Raising a lower bound a few operators at a time: two C–C σ bonds and one lone pair of the molecule CC(O)(Cl)CF with its C1–C2 bond stretched to 2.15 Å, in a state of higher spin

The molecule C₃H₆ClFO (SMILES CC(O)(Cl)CF, with its heavy atoms numbered from the left), with its C1–C2 bond stretched from 1.52 to 2.15 Å. Bond lengths in Å: C2–C5 1.53. We keep 6 electrons in 5 delocalized RHF/6-31G orbitals, named by their main parts, and freeze the other 52. Filled in the mean field: 1 = σ(C2–C5), 2 = p(O) + σ(C1–C2), 3 = p(O) − σ(C1–C2). Empty: 4 = σ*(C1–C2), 5 = σ*(C2–C5).

Let a_p and b_p remove an up and a down electron from orbital p, and E_pq = a_p†a_q + b_p†b_q. Then H = Σ h_pq E_pq + ½ Σ (pq|rs) (E_pq E_rs − δ_qr E_ps) is defined by these rounded integrals, with h_pq = h_qp and (pq|rs) = (qp|rs) = (rs|pq). Any others are set to zero. That can drop small repulsion integrals, apart from their mean field, which we add to h. With that and the rounding, this H is only a model of the active space. Energies are in millihartree.
h11 = −2844, h22 = −2436, h33 = −2240, h44 = −1858, h55 = −1843, h12 = 14, h13 = −44, h14 = 117, h15 = −223, h23 = −14, h24 = 169, h25 = 67, h34 = −318, h35 = −58, h45 = −16
(11|11) = 670, (11|22) = 330, (11|33) = 362, (11|44) = 370, (11|55) = 610, (22|22) = 571, (22|33) = 384, (22|44) = 307, (22|55) = 325, (33|33) = 426, (33|44) = 433, (33|55) = 343, (44|44) = 511, (44|55) = 345, (55|55) = 614
(12|12) = 23, (13|13) = 37, (14|14) = 29, (15|15) = 134, (23|23) = 120, (24|24) = 32, (25|25) = 14, (34|34) = 120, (35|35) = 23, (45|45) = 19
(11|12) = −53, (11|13) = 41, (11|14) = −32, (11|15) = 35, (11|23) = −56, (11|24) = −62, (11|34) = 95, (11|35) = −14, (11|45) = −29, (22|12) = 24, (22|13) = 17, (22|14) = −13, (22|15) = 42, (22|23) = 131, (22|25) = −18, (22|34) = 72, (22|35) = 21, (22|45) = 15, (33|12) = 21, (33|13) = −31, (33|14) = −24, (33|15) = 52, (33|23) = −28, (33|24) = −15, (33|25) = −16, (33|34) = 23, (33|35) = 21, (33|45) = 14, (44|12) = 20, (44|13) = −50, (44|14) = −27, (44|15) = 68, (44|23) = −87, (44|24) = −14, (44|25) = −15, (44|34) = −16, (44|35) = 19, (44|45) = 13, (55|12) = −54, (55|13) = 49, (55|14) = −18, (55|23) = −46, (55|24) = −62, (55|34) = 98, (55|45) = −18
(12|13) = −23, (12|15) = 16, (13|14) = 18, (13|15) = −23, (13|23) = 26, (13|34) = 12, (14|15) = −30, (14|24) = 17, (14|34) = −34, (15|24) = −17, (15|25) = −33, (15|34) = 29, (15|35) = 36, (15|45) = 13, (23|24) = 23, (23|34) = 16, (24|34) = −52, (25|35) = −17, (25|45) = −13, (34|35) = 15, (35|45) = 18

Here we take a higher spin than the mean field has, and keep the same orbitals and geometry.

E₀ is the lowest energy of this finite-basis H for N↑ = 4 up and N↓ = 2 down electrons. Write u_p = a_p†a_p and d_p = b_p†b_p for the occupations. ⟨H⟩ is linear in the moments, the expectation values of normal-ordered products, which make up the reduced density matrices (RDMs). As H is real, we can take the state to be real, so that a product and its adjoint have the same moment. Minimizing ⟨H⟩ over all values of the moments that meet a chosen set of necessary conditions is a semidefinite program, and gives a lower bound (the variational 2-RDM method, or bootstrap).

The N-representability conditions that we impose are:
- Sum rules: ⟨(N↑ − 4)X⟩ = ⟨(N↓ − 2)X⟩ = 0, where X is 1, a_p†a_q or b_p†b_q.
- Box bounds: a product of occupations has a moment between 0 and 1, and any other moment is within ±0.5.
- ⟨A†A⟩ ≥ 0 for each single operator A that is a product of one or two creators or annihilators.
- The square O†O has ⟨O†O⟩ ≥ 0 for every real combination O of the operators in a chosen basis, so that their moment matrix ⟨A†B⟩ is positive semidefinite. It has a block for each way of changing N↑ and N↓: a†a (with b†b and 1), a†b, b†a, aa, ba, bb, a†a†, a†b†, b†b†, a, b, a† and b†. Complete blocks give the P (pair), Q (hole pair) and G (particle–hole) conditions.

This H is small enough to diagonalize, so we do that first. To make a trial state, we take the main kets of the exact lowest state, and optimize and round their amplitudes. This trial state, which we don't normalize, gives an upper bound. In its kets, pq creates the singlet pair a_p†b_q† + a_q†b_p†, pp creates a_p†b_p†, and a lone p creates a_p†.
ψ = 1000|11 22 3 4⟩ − 342|11 33 2 4⟩ − 129|22 33 1 4⟩ − 75|22 55 3 4⟩ + 38|11 22 3 5⟩ + 27|33 55 2 4⟩ + 24|22 55 1 4⟩ − 20|15 22 3 4⟩ + 20|22 33 4 5⟩ − 17|22 44 3 5⟩ − 13|11 33 2 5⟩ − 12|12 55 3 4⟩ + 12|22 33 1 5⟩ − 11|22 55 1 3⟩ − 10|33 44 1 2⟩ + 9|13 22 4 5⟩ + 9|15 33 2 4⟩ + 9|23 55 1 4⟩ − 8|11 22 4 5⟩ + 8|11 44 2 3⟩ + 8|33 55 1 4⟩ + 7|22 44 1 3⟩ − 6|11 55 2 4⟩ + 5|11 55 2 3⟩ − 5|11 55 3 4⟩ + 5|33 44 2 5⟩ − 4|11 23 4 5⟩ − 4|11 44 2 5⟩ + 4|15 44 2 3⟩ − 4|22 44 1 5⟩ + 4|33 55 1 2⟩ − 3|12 33 4 5⟩ + 3|22 34 1 5⟩
Its energy is U ≈ −9252.626, and its correlation energy, counted from the determinant of its most occupied natural orbitals, is 14.0. The orbitals hold 1.97, 1.90, 1.12, 1.00 and 0.02 electrons, each rounded separately. By the gap we mean U minus the lower bound, and by a gain or loss a rise or fall of the lower bound. We also solve with complete blocks beforehand, and use that bound and E₀ to judge our progress and decide when to stop.

We start with the operators that come nearest to annihilating ψ, those whose ⟨A†A⟩ in ψ is under 0.3 times its average over all states with this number and spin:
Block a†a: all but the constant, u1, u2, u3, u4, a5†a1, a5†a2, a5†a3, a5†a4, d1, b2†b1, d2, b2†b3, b3†b1, b3†b2, b4†b1, b4†b2, b4†b3, b5†b1, b5†b2 and b5†b3
Block a†b: all but a5†b1, a5†b2 and a5†b3
Block b†a: b1†a1, b1†a2, b1†a3, b1†a4, b1†a5, b2†a1, b2†a2, b2†a3, b2†a4, b2†a5, b3†a5, b4†a5, b5†a5
Block aa: a5a1, a5a2, a5a3, a5a4
Block ba: b4a1, b5a1, b4a2, b5a2, b4a3, b5a3, b4a4, b5a4, b1a5, b2a5, b3a5, b4a5, b5a5
Block bb: all but b2b1 and b3b1
Block a†b†: all but a5†b2†, a5†b3†, a5†b4† and a5†b5†
Block b†b†: b1†b2†, b1†b3†, b1†b4†, b1†b5†, b2†b3†
Block a: a5
Block b: b3, b4, b5
Block a†: all but a5†
Block b†: b1†, b2†
The bound is then −9963.

At each step we look for single operators or small groups that would rule out the current minimizer, and shortlist them, mainly by cheap estimates that use ψ. We try each candidate by solving again, and keep the one that raises the bound most per operator. Those that we show or work through are picked afterwards: the winner, and a sample that favours large gains and violations. Choices are made before rounding, and ties or very near ties are broken arbitrarily. Gains, losses and computed bounds follow from the rounded gaps, so a very small gain or loss shows as zero. Moments, matrix entries, weights and other diagnostics are each rounded from unrounded values, so they can disagree in the last digits, or show as zero when small. Numbers are computed in floating point unless they are called proved. Proved bounds are rounded outwards, and the windows between them come from the printed numbers, as do percentages. By the minimizer we mean the optimal moments, taken near their analytic centre if they aren't unique.

The dual solution is a certificate: it writes ⟨H⟩ as the bound plus nonnegative terms, such as weighted squares. A term's slack is its value in ψ, so the slacks add up to the gap and show where the bound, or ψ, falls short. In a tight certificate, an operator's square can therefore have a large weight only if the operator nearly annihilates ψ. A certificate's split into squares isn't unique, so squares that we quote in different places can come from different splits.

Step 1. The gap is 710. We try 31 candidates, and show 8.
Slack in each block or other part of the certificate, leaving out any that rounds to zero: box bounds 676, single operators 15, a†a 8, a†b 1, b†a 3, ba 1, bb 1, a†b† 4, b 1.
Terms with most slack, taking at most one from each block: 268(0.5 + ⟨a1†b1†b5a5⟩) has 114; 72(0.5 + ⟨a1†b3†b5a5⟩) has 36.
(a) The minimizer has ⟨a1†b2†b5a5⟩ = 0.5 (0.01 in ψ; coefficient −66 in ⟨H⟩, counting every term with this moment) and ⟨a1†b1†b5a5⟩ = −0.5 (−0.07 in ψ; coefficient 268 in ⟨H⟩). For A = a1†b1†, B = a1†b2† and C = a5†b5†,
⟨A†A⟩ = 1 − ⟨u1⟩ − ⟨d1⟩ + ⟨u1d1⟩ = 0
⟨A†B⟩ = −⟨b1†b2⟩ + ⟨u1b1†b2⟩ = 0, ⟨B†B⟩ = 1 − ⟨u1⟩ − ⟨d2⟩ + ⟨u1d2⟩ = 0
⟨A†C⟩ = ⟨a1†b1†b5a5⟩ = −0.5, ⟨B†C⟩ = ⟨a1†b2†b5a5⟩ = 0.5, ⟨C†C⟩ = 1 − ⟨u5⟩ − ⟨d5⟩ + ⟨u5d5⟩ = 1
So O = A − B + 0.7C has ⟨O†O⟩ = −0.91, against 0.37 in ψ.
Adding a5†b5† would constrain ⟨a1†b1†b5a5⟩, ⟨a1†b3†b5a5⟩, ⟨a3†b1†b5a5⟩, ⟨a1†b2†b5a5⟩ and 11 more, whose box-bound terms have slack 114 + 36 + 34 + 32 + 153 = 369. It gains 418.
(b) The minimizer has ⟨a1†b3†b4a5⟩ = −0.5 (0.00 in ψ; coefficient 58 in ⟨H⟩), ⟨a3†b3†b4a5⟩ = −0.5 (0.00 in ψ; coefficient 30 in ⟨H⟩), ⟨a1†b2†b4a5⟩ = 0.5 (0.00 in ψ; coefficient −34 in ⟨H⟩), ⟨u1d2⟩ = 1, ⟨u1d3⟩ = 0, ⟨u3d3⟩ = 0, ⟨u5d4⟩ = 0, ⟨u1b2†b3⟩ = 0.5, ⟨d3a1†a3⟩ = 0 and ⟨a1†b2†b3a3⟩ = 0. For O = b4a5 + 0.8 b3a1 − 0.5 b2a1 + 0.5 b3a3,
⟨O†O⟩ = ⟨u5d4⟩ + 0.64⟨u1d3⟩ + 0.25⟨u1d2⟩ + 0.25⟨u3d3⟩ + 1.6⟨a1†b3†b4a5⟩ − ⟨a1†b2†b4a5⟩ + ⟨a3†b3†b4a5⟩ − 0.8⟨u1b2†b3⟩ + 0.8⟨d3a1†a3⟩ − 0.5⟨a1†b2†b3a3⟩ = 0.25 (diagonal) − 2.20 (cross terms) = −1.95, against 0.09 in ψ.
Adding b2a1, b3a1 and b3a3 would constrain ⟨a1†b3†b5a5⟩, ⟨a1†b2†b5a5⟩, ⟨a1†b3†b4a5⟩, ⟨a3†b3†b5a5⟩ and 5 more, whose box-bound terms have slack 36 + 32 + 29 + 23 + 44 = 164. They gain 242, and separately they gain 82, 65 and 38.
Gains from other candidates: a5†a1 → 310; b5†b3 → 123; a5†b1 → 313; b5†a1 → 191; b5†a3 → 90; b1a1 → 210.
We keep a5†b5†, which puts a pair into σ*(C2–C5). To see why a1†b1† and a5†b5† go together, note that a1†b1†|22 55 3 4⟩ = a5†b5†|11 22 3 4⟩. These kets have amplitudes −75 and 1000 in ψ, so they cancel in a1†b1† + 0.075 a5†b5†. Its square averages to 0.00071 in ψ, against 0.0062 for a1†b1† alone. The new certificate has a5†b5† in the square of a1†b1† + 0.27 a1†b3† + 0.27 a3†b1† + 0.15 a5†b5† + …, with weight 904, and its cross terms with a5†b5† supply all of the coefficient 268 of ⟨a1†b1†b5a5⟩ in ⟨H⟩.

Step 2. The gap is 292.2. We try 29 candidates, and show 10.
Slack by part: box bounds 258, a†a 5, a†b 1, b†a 20, a†b† 8.
(a) The minimizer has ⟨b1†b3†b5b4⟩ = 0.5 (0.00 in ψ; coefficient −58 in ⟨H⟩), ⟨d3⟩ = 0.01, ⟨d5⟩ = 0.00, ⟨d1d5⟩ = 0 and ⟨d3d4⟩ = 0. For O = b1†b5 + b4†b3,
⟨O†O⟩ = [⟨d5⟩ − ⟨d1d5⟩] + [⟨d3⟩ − ⟨d3d4⟩] − 2⟨b1†b3†b5b4⟩ = 0.00 + 0.01 − 1.00 = −0.99, against 0.13 in ψ.
Adding b4†b3 would constrain ⟨a1†b3†b4a5⟩, ⟨b1†b3†b5b4⟩ and ⟨a3†b3†b4a5⟩, whose box-bound terms have slack 29 + 29 + 15 = 73. It gains 72.3.
(b) The minimizer has ⟨u1b1†b3⟩ = 0.5 (0.11 in ψ; coefficient 82 in ⟨H⟩), ⟨u1b2†b3⟩ = 0.50 (0.30 in ψ; coefficient −112 in ⟨H⟩), ⟨u1⟩ = 0.99, ⟨u1d1⟩ = 0.99, ⟨u1d2⟩ = 0.99, ⟨u1d3⟩ = 0.00 and ⟨u1b1†b2⟩ = 0.00. For O = b1†a1 + b2†a1 + 0.7 b3†a1,
⟨O†O⟩ = [⟨u1⟩ − ⟨u1d1⟩] + [⟨u1⟩ − ⟨u1d2⟩] + 0.49[⟨u1⟩ − ⟨u1d3⟩] − 2⟨u1b1†b2⟩ − 1.4⟨u1b1†b3⟩ − 1.4⟨u1b2†b3⟩ = 0.00 + 0.00 + 0.49 + 0.00 − 0.70 − 0.70 = −0.91, against 0.048 in ψ.
Adding b3†a1 would constrain ⟨u1b1†b3⟩ and ⟨a1†b1†b3a5⟩, whose box-bound terms have slack 39 + 22 = 61. It gains 114.4.
(c) The minimizer has ⟨a3†b3†b4a5⟩ = −0.5 (0.00 in ψ; coefficient 30 in ⟨H⟩) and ⟨a1†b1†b4a5⟩ = 0.5 (0.02 in ψ; coefficient −60 in ⟨H⟩). For A = a1†b1†, B = a3†b3† and C = a5†b4†,
⟨A†A⟩ = 1 − ⟨u1⟩ − ⟨d1⟩ + ⟨u1d1⟩ = 0.01
⟨A†B⟩ = ⟨a1†b1†b3a3⟩ = 0.00, ⟨B†B⟩ = 1 − ⟨u3⟩ − ⟨d3⟩ + ⟨u3d3⟩ = 0.00
⟨A†C⟩ = ⟨a1†b1†b4a5⟩ = 0.5, ⟨B†C⟩ = ⟨a3†b3†b4a5⟩ = −0.5, ⟨C†C⟩ = 1 − ⟨u5⟩ − ⟨d4⟩ + ⟨u5d4⟩ = 0.98
So O = A − B − 0.7C has ⟨O†O⟩ = −0.91, against 0.47 in ψ.
Adding a5†b4† would constrain ⟨a1†b3†b4a5⟩, ⟨a1†b1†b4a5⟩, ⟨a1†b2†b4a5⟩ and ⟨a3†b3†b4a5⟩, whose box-bound terms have slack 29 + 29 + 17 + 15 = 90. It gains 94.4.
Gains from other candidates: d1 → 64.6; a5†b3 → 46.5; b3†a4 → 95.8; b4†a1 → 92.5; b2b1 → 78.8; a5†b3† → 66.7; b3† → 95.3.
We keep b3†a1, which moves an electron from σ(C2–C5) to p(O) − σ(C1–C2) and flips its spin. The operator b3†a1 + 2.9 b2†a1 puts an electron into the combination of orbitals φ3 + 2.9φ2 (where φ_p is orbital p), which already holds 1.00 down electrons. So its square averages to only 0.0021 in ψ, against 0.88 for b3†a1 alone. The new certificate has b3†a1 in the square of b2†a1 + 0.57 b1†a1 + 0.49 b3†a1 + 0.26 b1†a5 + …, with weight 179, and its cross terms with b3†a1 supply all of the coefficient −46 of ⟨a1†b1†b3a5⟩ in ⟨H⟩.

Step 3. The gap is 177.8. We try 30 candidates, and show 8.
Slack by part: box bounds 162, a†a 4, a†b 1, b†a 4, a†b† 7.
(a) The minimizer has ⟨a3†b3†b4a5⟩ = −0.5 (0.00 in ψ; coefficient 30 in ⟨H⟩), ⟨d3⟩ = 0.14, ⟨d4⟩ = 0.01, ⟨u3d4⟩ = 0.01 and ⟨u5d3⟩ = 0.02. For O = a3†b4 − 0.9 a5†b3,
⟨O†O⟩ = [⟨d4⟩ − ⟨u3d4⟩] + 0.81[⟨d3⟩ − ⟨u5d3⟩] + 1.8⟨a3†b3†b4a5⟩ = 0.00 + 0.10 − 0.90 = −0.80, against 0.092 in ψ.
Adding a5†b3 would constrain ⟨a1†b3†b4a5⟩ and ⟨a3†b3†b4a5⟩, whose box-bound terms have slack 29 + 15 = 44. It gains 45.4.
(b) The minimizer has ⟨a3†b3†b4a5⟩ = −0.5 (0.00 in ψ; coefficient 30 in ⟨H⟩) and ⟨a1†b2†b4a5⟩ = 0.5 (0.00 in ψ; coefficient −34 in ⟨H⟩). For A = a1†b2†, B = a3†b3† and C = a5†b4†,
⟨A†A⟩ = 1 − ⟨u1⟩ − ⟨d2⟩ + ⟨u1d2⟩ = 0.00
⟨A†B⟩ = ⟨a1†b2†b3a3⟩ = 0.00, ⟨B†B⟩ = 1 − ⟨u3⟩ − ⟨d3⟩ + ⟨u3d3⟩ = 0.00
⟨A†C⟩ = ⟨a1†b2†b4a5⟩ = 0.5, ⟨B†C⟩ = ⟨a3†b3†b4a5⟩ = −0.5, ⟨C†C⟩ = 1 − ⟨u5⟩ − ⟨d4⟩ + ⟨u5d4⟩ = 0.98
So O = A − B − 0.7C has ⟨O†O⟩ = −0.92, against 0.48 in ψ.
Adding a5†b4† would constrain ⟨a1†b3†b4a5⟩, ⟨a1†b1†b4a5⟩, ⟨a1†b2†b4a5⟩ and ⟨a3†b3†b4a5⟩, whose box-bound terms have slack 29 + 29 + 17 + 15 = 90. It gains 90.5.
Gains from other candidates: b4†b1 → 78.2; b4†b2 → 53.5; b4†b3 → 71.4; b4†a1 → 89.2; b3a3 → 15.1; b4†b5† → 46.9.
We keep a5†b4†, which puts a pair into σ*(C1–C2) and σ*(C2–C5).

Step 4. The gap is 87.3. We try 29 candidates, and show 12.
(a) The minimizer has ⟨u1b2†b4⟩ = −0.50 (0.01 in ψ; coefficient −124 in ⟨H⟩), ⟨u1⟩ = 0.98, ⟨u1d2⟩ = 0.86 and ⟨u1d4⟩ = 0.00. For O = b2†a1 − 0.5 b4†a1,
⟨O†O⟩ = [⟨u1⟩ − ⟨u1d2⟩] + 0.25[⟨u1⟩ − ⟨u1d4⟩] + ⟨u1b2†b4⟩ = 0.120 + 0.245 − 0.500 = −0.135, against 0.36 in ψ.
Adding b4†a1 gains 14.9.
(b) The minimizer has ⟨b2†b5⟩ = −0.50 (0.00 in ψ; coefficient 134 in ⟨H⟩), ⟨b1†b2†b5b4⟩ = −0.5 (0.00 in ψ; coefficient 34 in ⟨H⟩), ⟨d2⟩ = 0.88, ⟨d4⟩ = 0.02, ⟨d5⟩ = 0.00, ⟨d1d4⟩ = 0.01, ⟨d2d5⟩ = 0.00 and ⟨d5b1†b4⟩ = 0. For O = b1†b4 + d5 + 0.8 b5†b2,
⟨O†O⟩ = [⟨d4⟩ − ⟨d1d4⟩] + ⟨d5⟩ + 0.64[⟨d2⟩ − ⟨d2d5⟩] + 2⟨d5b1†b4⟩ + 1.6⟨b1†b2†b5b4⟩ + 1.6⟨b2†b5⟩ = 0.01 + 0.00 + 0.56 + 0.00 − 0.80 − 0.80 = −1.03, against 0.57 in ψ.
Adding b5†b2 would constrain ⟨b1†b2†b5b4⟩, whose box-bound term has slack 17. It gains 31.2.
(c) The minimizer has ⟨b1†b3†b5b4⟩ = 0.5 (0.00 in ψ; coefficient −58 in ⟨H⟩), ⟨d1⟩ = 0.96, ⟨d1d5⟩ = 0, ⟨d2d4⟩ = 0.01, ⟨d3d4⟩ = 0.00 and ⟨d4b2†b3⟩ = 0.00. For O = b2†b4 − b3†b4 − 0.8 b5†b1,
⟨O†O⟩ = [⟨d4⟩ − ⟨d2d4⟩] + [⟨d4⟩ − ⟨d3d4⟩] + 0.64[⟨d1⟩ − ⟨d1d5⟩] + 2⟨d4b2†b3⟩ + 1.6⟨b1†b2†b5b4⟩ − 1.6⟨b1†b3†b5b4⟩ = 0.01 + 0.02 + 0.61 + 0.00 − 0.80 − 0.80 = −0.96, against 0.62 in ψ.
Adding b5†b1 would constrain ⟨b1†b3†b5b4⟩ and ⟨b1†b2†b5b4⟩, whose box-bound terms have slack 29 + 17 = 46. It gains 46.9.
Gains from other candidates: d1 → 18.1; d2 → 18.3; b4†b1 → 44.5; b4†b3 → 32.9; b5†b3 → 29.4; b2b1 → 34.2; b3b1 → 28.8; b4†b5† → 38.2; b3†, b4† and b5† → 16.1.
We keep b5†b1, which moves an electron from σ(C2–C5) to σ*(C2–C5).

Step 5. The gap is 40.4. We try 29 candidates, and show 11.
(a) The minimizer has ⟨u3b2†b4⟩ = −0.50 (0.01 in ψ; coefficient −30 in ⟨H⟩), ⟨u3⟩ = 1.00, ⟨u3d2⟩ = 0.87 and ⟨u3d4⟩ = 0.01. For O = b2†a3 − 0.5 b4†a3,
⟨O†O⟩ = [⟨u3⟩ − ⟨u3d2⟩] + 0.25[⟨u3⟩ − ⟨u3d4⟩] + ⟨u3b2†b4⟩ = 0.130 + 0.248 − 0.500 = −0.122, against 0.36 in ψ.
Adding b4†a3 gains 6.2.
(b) The minimizer has ⟨b2†b4⟩ = −0.50 (0.01 in ψ; coefficient 338 in ⟨H⟩) and ⟨b2†b5⟩ = −0.50 (0.00 in ψ; coefficient 134 in ⟨H⟩). For A = b3†b4, B = b3†b5 and C = b3†b2,
⟨A†A⟩ = ⟨d4⟩ − ⟨d3d4⟩ = 0.02
⟨A†B⟩ = ⟨b4†b5⟩ − ⟨d3b4†b5⟩ = 0.00, ⟨B†B⟩ = ⟨d5⟩ − ⟨d3d5⟩ = 0.00
⟨A†C⟩ = ⟨b2†b4⟩ − ⟨d3b2†b4⟩ = −0.49, ⟨B†C⟩ = ⟨b2†b5⟩ − ⟨d3b2†b5⟩ = −0.50, ⟨C†C⟩ = ⟨d2⟩ − ⟨d2d3⟩ = 0.86
So O = A + B + 0.8C has ⟨O†O⟩ = −1.0, against 0.58 in ψ.
Adding b3†b2 gains 20.3.
(c) The minimizer has ⟨b2†b4⟩ = −0.50 (0.01 in ψ; coefficient 338 in ⟨H⟩), ⟨b2†b5⟩ = −0.50 (0.00 in ψ; coefficient 134 in ⟨H⟩), ⟨d2⟩ = 0.87, ⟨d4⟩ = 0.02, ⟨d5⟩ = 0.01 and ⟨b4†b5⟩ = 0.00. For O = b4 + b5 + 0.8 b2,
⟨O†O⟩ = ⟨d4⟩ + ⟨d5⟩ + 0.64⟨d2⟩ + 2⟨b4†b5⟩ + 1.6⟨b2†b4⟩ + 1.6⟨b2†b5⟩ = 0.02 + 0.01 + 0.56 + 0.00 − 0.80 − 0.80 = −1.01, against 0.59 in ψ.
Adding b2 gains 19.4.
Gains from other candidates: the constant → 16.2; u3 → 16.2; u4 → 16.2; d2 → 16.4; b4†b3 → 6.4; b5†b2 → 14.7; b4†a1 → 15.3; b3†b4† → 13.3.
We keep b3†b2, which moves an electron from p(O) + σ(C1–C2) to p(O) − σ(C1–C2). The operator b3†b2 − 2.9 d3 takes an electron from the combination of orbitals φ2 − 2.9φ3, which holds only 0.015 down electrons. So its square averages to only 0.13 in ψ, against 0.88 for b3†b2 alone. The new certificate has b3†b2 in the square of d3 − 0.85 a3†a1 − 0.64 u5 − 0.52 b3†b4 − 0.38 b3†b2 + …, with weight 80, and its cross terms with b3†b2 supply −32 of the coefficient −62 of ⟨d3b2†b4⟩ in ⟨H⟩.

If a square averages to −v at the minimizer, forcing it up to zero should raise the bound by about kv²/2, where k is its stiffness. A new operator often gains more than that, since it allows other squares too. One extra solve gives the stiffness of every square: 1/k = gᵀ(∇²Φ)⁻¹g, where g is the gradient of that average with respect to the independent moments, and Φ = −μ Σ log det is the interior-point solver's barrier, summed over the blocks and scalar inequalities, at the central path's point with μ = gap/200. These estimates can be a poor guide, so we leave them out at steps where box bounds account for much of the gap.

Step 6. The gap is 20.11. We try 29 candidates, and show 9.
Slack by part: a†a 5.3, a†b 0.6, b†a 2.6, bb 0.2, a†b† 11.4.
Terms with most slack: the square of a1†b3† − 0.63 a1†b2† + 0.48 a3†b3† − 0.27 a2†b1† + … with weight 237 has 9; the square of a1†a5 + 0.75 b3†b4 + 0.6 d5 − 0.39 b2†b4 + … with weight 173 has 2.7.
(a) The minimizer has ⟨a1†b3†b4a5⟩ = −0.088 (0.00 in ψ; coefficient 58 in ⟨H⟩), ⟨u5⟩ = 0.030, ⟨d3⟩ = 0.13, ⟨u1u5⟩ = 0.015 and ⟨d3d4⟩ = 0.00. For O = a1†a5 + 0.6 b4†b3,
⟨O†O⟩ = [⟨u5⟩ − ⟨u1u5⟩] + 0.36[⟨d3⟩ − ⟨d3d4⟩] + 1.2⟨a1†b3†b4a5⟩ = 0.015 + 0.047 − 0.106 = −0.044, against 0.053 in ψ.
Adding b4†b3 would give the enlarged matrix the lowest eigenvalue −0.069, whose eigenvector's square has stiffness 1400, which suggests a gain of 3.3. It gains 5.72.
(b) The minimizer has ⟨a1†b1†b3a5⟩ = 0.11 (0.02 in ψ; coefficient −46 in ⟨H⟩). For A = a1†b3, B = a1†b5 and C = a5†b1,
⟨A†A⟩ = ⟨d3⟩ − ⟨u1d3⟩ = 0.004
⟨A†B⟩ = ⟨b3†b5⟩ − ⟨u1b3†b5⟩ = 0.001, ⟨B†B⟩ = ⟨d5⟩ − ⟨u1d5⟩ = 0.004
⟨A†C⟩ = −⟨a1†b1†b3a5⟩ = −0.11, ⟨B†C⟩ = −⟨a1†b1†b5a5⟩ = 0.10, ⟨C†C⟩ = ⟨d1⟩ − ⟨u5d1⟩ = 0.96
So O = A − 0.9B + 0.2C has ⟨O†O⟩ = −0.036, against 0.014 in ψ.
Adding a5†b1 would give eigenvalue −0.030 and stiffness 3100, so we expect 1.4. It gains 6.64.
Gains from other candidates: a5†a1 → 5.05; d1 → 0.58; b2†b1 → 4.00; a5†b2 and a5†b3 → 11.04; a5†b3 → 6.18; b2a1 and b3a1 → 6.17; b3b1 → 1.31.
We keep a5†b1, which moves an electron from σ(C2–C5) to σ*(C2–C5) and flips its spin. Note that a1†b5|22 55 3 4⟩ = −a5†b1|11 22 3 4⟩. These kets have amplitudes −75 and 1000 in ψ, so they cancel in a1†b5 − 0.075 a5†b1. Its square averages to 0.00013 in ψ, against 0.0057 for a1†b5 alone.

Step 7. The gap is 13.47. We try 29 candidates, and show 12.
Terms with most slack: the square of a1†b3† − 0.65 a1†b2† − 0.57 a1†b5† + 0.5 a3†b3† + … with weight 280 has 7.2; the square of b3†b4 + 0.94 a1†a5 − 0.57 b2†b4 + 0.3 b4†b5 + … with weight 168 has 1.6.
(a) The minimizer has ⟨d2b1†b4⟩ = −0.04 (0.01 in ψ; coefficient −26 in ⟨H⟩), ⟨d2b3†b4⟩ = 0.009 (0.001 in ψ; coefficient 98 in ⟨H⟩), ⟨d2b1†b3⟩ = 0.133 (0.112 in ψ; coefficient 34 in ⟨H⟩), ⟨d1d2⟩ = 0.86, ⟨d2d3⟩ = 0.014 and ⟨d2d4⟩ = 0.006. For O = b3b2 − 0.7 b4b2 + 0.2 b2b1,
⟨O†O⟩ = ⟨d2d3⟩ + 0.49⟨d2d4⟩ + 0.04⟨d1d2⟩ − 1.4⟨d2b3†b4⟩ − 0.4⟨d2b1†b3⟩ + 0.28⟨d2b1†b4⟩ = 0.014 + 0.003 + 0.034 − 0.013 − 0.053 − 0.011 = −0.026, against 0.0054 in ψ.
Adding b2b1 would give eigenvalue −0.022 and stiffness 4800, so we expect 1.2. It gains 1.45.
(b) The minimizer has ⟨a1†b3†b4a5⟩ = −0.08 (0.00 in ψ; coefficient 58 in ⟨H⟩). For A = a1†b4, B = a5†b3 and C = a5†b2,
⟨A†A⟩ = ⟨d4⟩ − ⟨u1d4⟩ = 0.00
⟨A†B⟩ = −⟨a1†b3†b4a5⟩ = 0.08, ⟨B†B⟩ = ⟨d3⟩ − ⟨u5d3⟩ = 0.12
⟨A†C⟩ = −⟨a1†b2†b4a5⟩ = −0.02, ⟨B†C⟩ = ⟨b2†b3⟩ − ⟨u5b2†b3⟩ = 0.31, ⟨C†C⟩ = ⟨d2⟩ − ⟨u5d2⟩ = 0.87
So O = A − 0.9B + 0.3C has ⟨O†O⟩ = −0.15, against 0.017 in ψ.
Adding a5†b2 and a5†b3 would give eigenvalue −0.12 and stiffness 1800, so we expect 13. They gain 11.56, and separately they gain 1.18 and 5.25.
Gains from other candidates: u3 → 0.91; u4 → 0.91; b3†b1 → 2.58; b4†b3 → 4.49; b5†b2 and b5†b3 → 5.80; b5†b3 → 1.54; a5†b3 → 5.25; b2a1 and b3a1 → 5.34; b3b1 → 1.48; a5†b2† → 1.28.
We keep a5†b2 and a5†b3. The operator a5†b2 − 2.9 a5†b3 takes an electron from the combination of orbitals φ2 − 2.9φ3, which holds only 0.015 down electrons. So its square averages to only 0.14 in ψ, against 0.89 for a5†b2 alone. The new certificate has a5†b2 in the square of a5†b3 − 0.35 a5†b2 − 0.29 a1†b5 − 0.21 a1†b4 + …, with weight 246, and its cross terms with a5†b2 supply −50 of the coefficient −66 of ⟨a1†b2†b5a5⟩ in ⟨H⟩.

Step 8. The gap is 1.914. We try 30 candidates, and show 10.
Terms with most slack: the square of a1†a5 + 0.93 b3†b4 − 0.53 b2†b4 − 0.42 a4†a1 + … with weight 189 has 0.57; the square of b1†a1 + 0.23 b1†a3 − 0.2 b1†a2 + 0.13 b3†a1 + … with weight 138 has 0.20.
(a) The minimizer has ⟨u5⟩ = 0.0108 (0.0094 in ψ) and ⟨b1†b3⟩ = 0.1152 (0.1123 in ψ; coefficient −88 in ⟨H⟩). For A = a5†b1† and B = a5†b3†,
⟨A†A⟩ = 1 − ⟨u5⟩ − ⟨d1⟩ + ⟨u5d1⟩ = 0.0132
⟨A†B⟩ = −⟨b1†b3⟩ + ⟨u5b1†b3⟩ = −0.116, ⟨B†B⟩ = 1 − ⟨u5⟩ − ⟨d3⟩ + ⟨u5d3⟩ = 0.87
So O = A + 0.13B has ⟨O†O⟩ = −0.0023, against 0.00059 in ψ.
Adding a5†b3† would give eigenvalue −0.0044 and stiffness 42000, so we expect 0.41. It gains 0.548.
(b) The minimizer has ⟨b1†b3†b5b2⟩ = −0.057 (0.01 in ψ; coefficient 0 in ⟨H⟩), ⟨d1d3⟩ = 0.10 and ⟨d2d5⟩ = 0.003. For O = b5b2 + 0.5 b3b1,
⟨O†O⟩ = ⟨d2d5⟩ + 0.25⟨d1d3⟩ + ⟨b1†b3†b5b2⟩ = 0.003 + 0.025 − 0.057 = −0.029, against 0.038 in ψ.
Adding b3b1 would give eigenvalue −0.036 and stiffness 61, so we expect 0.040. It gains 0.581.
(c) The minimizer has ⟨d1d2⟩ = 0.88, ⟨d1b2†b3⟩ = 0.30 and ⟨d2b1†b5⟩ = −0.01. For O = b3b1 + b5b2 − 0.3 b2b1,
⟨O†O⟩ = ⟨d1d3⟩ + ⟨d2d5⟩ + 0.09⟨d1d2⟩ + 2⟨b1†b3†b5b2⟩ − 0.6⟨d1b2†b3⟩ + 0.6⟨d2b1†b5⟩ = 0.100 + 0.003 + 0.079 − 0.114 − 0.180 − 0.006 = −0.118, against 0.009 in ψ.
Adding b2b1 and b3b1 would give eigenvalue −0.061 and stiffness 37, so we expect 0.069. They gain 1.362, and separately they gain 0.472 and 0.581.
Gains from other candidates: u1 → 0.162; b2†b1 → 0.355; d2 → 0.197; b2†b3 → 0.234; b3†b1 → 0.463; b5†b2 → 0.279; b5†a1 → 0.132.
We keep b2b1 and b3b1. The operator b2b1 − 2.9 b3b1 takes an electron from the combination of orbitals φ2 − 2.9φ3, which holds only 0.015 down electrons. So its square averages to only 0.0001 in ψ, against 0.87 for b2b1 alone. The new certificate has b2b1 in the square of b3b1 − 0.83 b3b2 − 0.8 b4b1 − 0.44 b2b1 + …, with weight 40, and its cross terms with b2b1 supply −35 of the coefficient −66 of ⟨d1b2†b3⟩ in ⟨H⟩.

Step 9. The gap is 0.552. We try 31 candidates, and show 7.
(a) The minimizer has ⟨u5⟩ = 0.0105 (0.0094 in ψ) and ⟨b1†b3⟩ = 0.1137 (0.1123 in ψ; coefficient −88 in ⟨H⟩). For A = a5†b1† and B = a5†b3†,
⟨A†A⟩ = 1 − ⟨u5⟩ − ⟨d1⟩ + ⟨u5d1⟩ = 0.0137
⟨A†B⟩ = −⟨b1†b3⟩ + ⟨u5b1†b3⟩ = −0.1145, ⟨B†B⟩ = 1 − ⟨u5⟩ − ⟨d3⟩ + ⟨u5d3⟩ = 0.87
So O = A + 0.13B has ⟨O†O⟩ = −0.0014, against 0.00059 in ψ.
Adding a5†b3† would give eigenvalue −0.0020 and stiffness 67000, so we expect 0.13. It gains 0.252.
(b) The minimizer has ⟨u5⟩ = 0.0105 (0.0094 in ψ) and ⟨b1†b2⟩ = −0.0379 (−0.0373 in ψ; coefficient 28 in ⟨H⟩). For A = a5†b1† and B = a5†b2†,
⟨A†A⟩ = 1 − ⟨u5⟩ − ⟨d1⟩ + ⟨u5d1⟩ = 0.0137
⟨A†B⟩ = −⟨b1†b2⟩ + ⟨u5b1†b2⟩ = 0.0393, ⟨B†B⟩ = 1 − ⟨u5⟩ − ⟨d2⟩ + ⟨u5d2⟩ = 0.103
So O = A − 0.4B has ⟨O†O⟩ = −0.0013, against 0.00061 in ψ.
Adding a5†b2† would give eigenvalue −0.0024 and stiffness 26000, so we expect 0.075. It gains 0.191.
Gains from other candidates: d2 → 0.027; b2†b3 → 0.088; b4†b3 → 0.022; b5†b3 → 0.029; a1†a5† and a3†a5† → 0.008.
We keep a5†b3†, which puts a pair into p(O) − σ(C1–C2) and σ*(C2–C5). Note that a5†b1†|22 33 1 4⟩ = a5†b3†|11 22 3 4⟩. These kets have amplitudes −129 and 1000 in ψ, so they cancel in a5†b1† + 0.13 a5†b3†. Its square averages to 0.00059 in ψ, against 0.015 for a5†b1† alone. The new certificate has a5†b3† in the square of a5†b1† − 0.3 a2†b5† − 0.21 a1†b1† + 0.13 a5†b3† + …, with weight 310, and its cross terms with a5†b3† supply −80 of the coefficient −88 of ⟨b1†b3⟩ in ⟨H⟩.

Step 10. The gap is 0.300. We try 31 candidates, and show 6.
Terms with most slack: the square of b2†b4 + 0.62 b1†b4 + 0.56 a4†a1 + 0.41 a3†a5 + … with weight 162 has 0.05; the square of a5†b1† + 0.69 a1†b5† − 0.5 a3†b1† + 0.39 a2†b1† + … with weight 201 has 0.041.
add | lowest eigenvector of the enlarged matrix | eigenvalue −v | eigenvector's square in ψ | k | kv²/2 | gain
b2†b3 | 0.5 b2†b4 + 0.4 b1†b3 − 0.4 a1†a5 − 0.2 b2†b3 + … | −0.00024 | 0.00018 | 700000 | 0.020 | 0.034
b3†b1 | 0.6 b2†b4 − 0.5 a1†a5 − 0.4 d3 + 0.07 b3†b1 + … | −0.00023 | 0.00029 | 480000 | 0.013 | 0.032
b4†b1 | 0.5 b2†b4 − 0.5 a1†a5 + 0.3 a3†a5 + 0.013 b4†b1 + … | −0.000075 | 0.000094 | 2300000 | 0.006 | 0.013
b5†a1 | 0.8 b2†a1 − 0.5 b1†a5 + 0.2 b3†a1 + 0.04 b5†a1 + … | −0.00052 | 0.00046 | 110000 | 0.015 | 0.014
a1†a4†, a4†a5† | 0.7 a1†a4† − 0.7 a4†a5† | −0.000050 | 0 | 2300000 | 0.003 | 0.006
a5†b2† | 0.7 a5†b2† + 0.5 a1†b1† − 0.3 a5†b1† − 0.3 a4†b1† + … | −0.0015 | 0.00004 | 24000 | 0.027 | 0.073
We keep a5†b2†, which puts a pair into p(O) + σ(C1–C2) and σ*(C2–C5). The operator a5†b2† − 2.6 a5†b1† puts an electron into the combination of orbitals φ2 − 2.6φ1, which already holds 0.99 down electrons. So its square averages to only 0.0038 in ψ, against 0.10 for a5†b2† alone. The new certificate has a5†b2† in the square of a1†b5† − 0.74 a5†b2† + 0.66 a3†b4† + 0.59 a5†b1† − 0.16 a5†b3† + …, with weight 105, and its cross terms with a5†b2† supply −25 of the coefficient −28 of ⟨b2†b3⟩ in ⟨H⟩.

With 12 operators added, the bound is −9252.853 and the gap is 0.227. We stop here, because little is left to gain in this way.

To judge what completing one block would gain, we can add up kv²/2 over the negative eigenvectors that it would have at the last minimizer:
block | lowest eigenvalue | Σ kv²/2 | gain
a†a | −0.0012 | 0.10 | 0.202
b†a | 0.0001 | 0 | 0.000
aa | 0.0008 | 0 | 0.000
ba | 0 | 0 | 0.000
a†a† | −0.00024 | 0.005 | 0.015
b†b† | 0 | 0 | 0.000
Completing every block, which gives all of P, Q and G, would leave a gap of 0.024. Adding the T1 and T2 conditions as well, ⟨O†O + OO†⟩ ≥ 0 for every cubic O, would leave 0.021.

The sum-of-squares certificate for the conditions that we chose, rounded to rational numbers and verified in exact arithmetic, proves E₀ ≥ −9252.853. These are some of its main squares:
weight | operator | slack
861 | a1†b1† + 0.11 a1†b3† − 0.09 a1†b2† + 0.08 a5†b5† + … | 0.002
740 | a1†b5 − 0.17 a1†b3 − 0.14 a1†b4 − 0.12 a2†b1 + … | 0.002
396 | a5†b1† + 0.62 a1†b5† − 0.32 a2†b5† + 0.21 a3†b5† + … | 0.048
201 | a1†b5† − 0.47 a1†b3† + 0.37 a3†b3† − 0.35 a2†b3† + … | 0.008
183 | b2†b4 + 0.72 b1†b4 + 0.66 a4†a1 − 0.48 a2†a3 + … | 0.051
176 | b3b1 − 0.35 b2b1 + 0.25 b4b3 − 0.22 b4b1 + … | 0.005

With the trial state, we have proved −9252.853 ≤ E₀ ≤ −9252.625, a window of 0.228, or 1.6% of ψ's correlation energy. Our earlier diagonalization gave E₀ ≈ −9252.647, so the lower bound is off by 0.206 and the upper by 0.022.